The saturation field of the spin-1 Ising–Heisenberg branched chain with single-ion anisotropy

Each cell n ∈ ℤ has spins aₙ, bₙ and cₙ of length 1 (ħ = 1), and

H = H₀ − h Sᶻ_total, with H₀ = Σₙ [−aₙ·cₙ − cₙ·aₙ₊₁ + 2 aᶻₙbᶻₙ − 0.25 [(aᶻₙ)² + (bᶻₙ)² + (cᶻₙ)²]].

Bracket h_sat, the least h at which the polarized state is a ground state.

Bounds and percentage ranges are rounded outwards (lower ends down, upper ends up), sometimes with a tiny safety margin. Excesses come from the printed numbers.

The polarized state has ⟨H₀⟩ = −2 × 1 + 2 × 1 − 3 × 0.25 × 1 = −0.75 per cell. A magnon (one spin lowered by a step) of momentum k costs an eigenvalue of h + T, where the Hermitian matrix T has

T_aa = 0.25, T_bb = −1.75, T_cc = 2.25, T_ab = 0, T_ac = −(1 + e^(−ik)), T_bc = 0.

With u = cos k, det(h + T) = (h − 1.75)(h² + 2.5h − 2u − 1.4375). The largest root in h is the same at every k (a flat band). Below it a magnon lowers the energy, so h_sat ≥ h₁ = 1.75.

For each spin let ν = s − Sᶻ and β = S⁺/√(2s). Then, summing the quadratic form over sites, H = const + β†(h + T)β + V, with

V = Σₙ [−ν(aₙ)ν(cₙ) − ν(cₙ)ν(aₙ₊₁) + 2 ν(aₙ)ν(bₙ) + (h − 0.25) ν(aₙ)(ν(aₙ) − 1)/2 + (h − 2.25) ν(bₙ)(ν(bₙ) − 1)/2 + (h + 1.75) ν(cₙ)(ν(cₙ) − 1)/2].

Magnons attract through ν(aₙ)ν(cₙ), ν(cₙ)ν(aₙ₊₁) and ν(bₙ)(ν(bₙ) − 1), so h₁ might not suffice.

N magnons that change H₀ by E prove h_sat ≥ −E/N. A site named twice is lowered twice. On Bloch sums of the magnon pairs a₁a₁, a₁b₁, a₁c₁ and b₁b₁ with momentum 0, H₀ changes by [[0, 0, −1, 0], [0, 0.5, 0, 0], [−1, 0, 1.5, 0], [0, 0, 0, −4]], with lowest level at most −3.9999, so h_sat ≥ 1.9999, above h₁. Each row below limits the span from the first magnon to the last, in sites ordered a₁, b₁, c₁, a₂, …, which cramps the larger N.

N | greatest span | states | momentum | mean span | h_sat ≥ | above h₁?
2 | 48 | 147 | 0 | 0.0 | 1.99999 | yes
3 | 24 | 972 | 0 | 12.7 | 1.91666 | yes
4 | 12 | 1290 | 0 | 6.9 | 1.99999 | yes
5 | 8 | 1134 | 0 | 6.0 | 1.94999 | yes
6 | 6 | 648 | 0 | 6.0 | 1.99999 | yes

The two magnons favour b₁b₁ (100%).

From above, H is the sum of the translates of

K = −a₂·c₂ − c₁·a₂ + 2 aᶻ₂bᶻ₂ − (1/4) [(aᶻ₂)² + (bᶻ₂)²] − (1/8) [(cᶻ₁)² + (cᶻ₂)²] − h[aᶻ₂ + bᶻ₂ + (1/2) (cᶻ₁ + cᶻ₂)],

whose polarized state lies below all its states with 1, 2, 3 and 4 magnons beyond h ≈ 1.750, 2.00000, 1.338 and 1.006 respectively (no larger number needs more than the highest of these), so h_sat ≤ 2.00001. Adding to K the best terms that cancel between translates leaves this at 2.00001.

So 1.99999 ≤ h_sat ≤ 2.00001, which exceeds h₁ by 14.2 to 14.3%. The lower bound comes from the row with N = 2 and greatest span 48, by a separate certificate that is not printed.

With coupling g on (aᶻₙ)² + (bᶻₙ)² + (cᶻₙ)², and 2, 3 and 4 magnons kept within spans of only 32, 16 and 10 sites, which can understate or hide their binding:

g | h₁ | reached at | from 2 to 4 magnons | best upper bound on a₁…c₂
−0.125 | 1.875 | every k | 1.9999 (N = 2) | 2.0001
−0.375 | 1.625 | every k | 1.9999 (N = 2) | 2.0001
−0.5 | 1.5 | every k | 1.9999 (N = 2) | 2.0001
−0.75 | 1.25 | every k | 1.9999 (N = 2) | 2.0001
−1 | 1 | every k | 1.9999 (N = 2) | 2.0001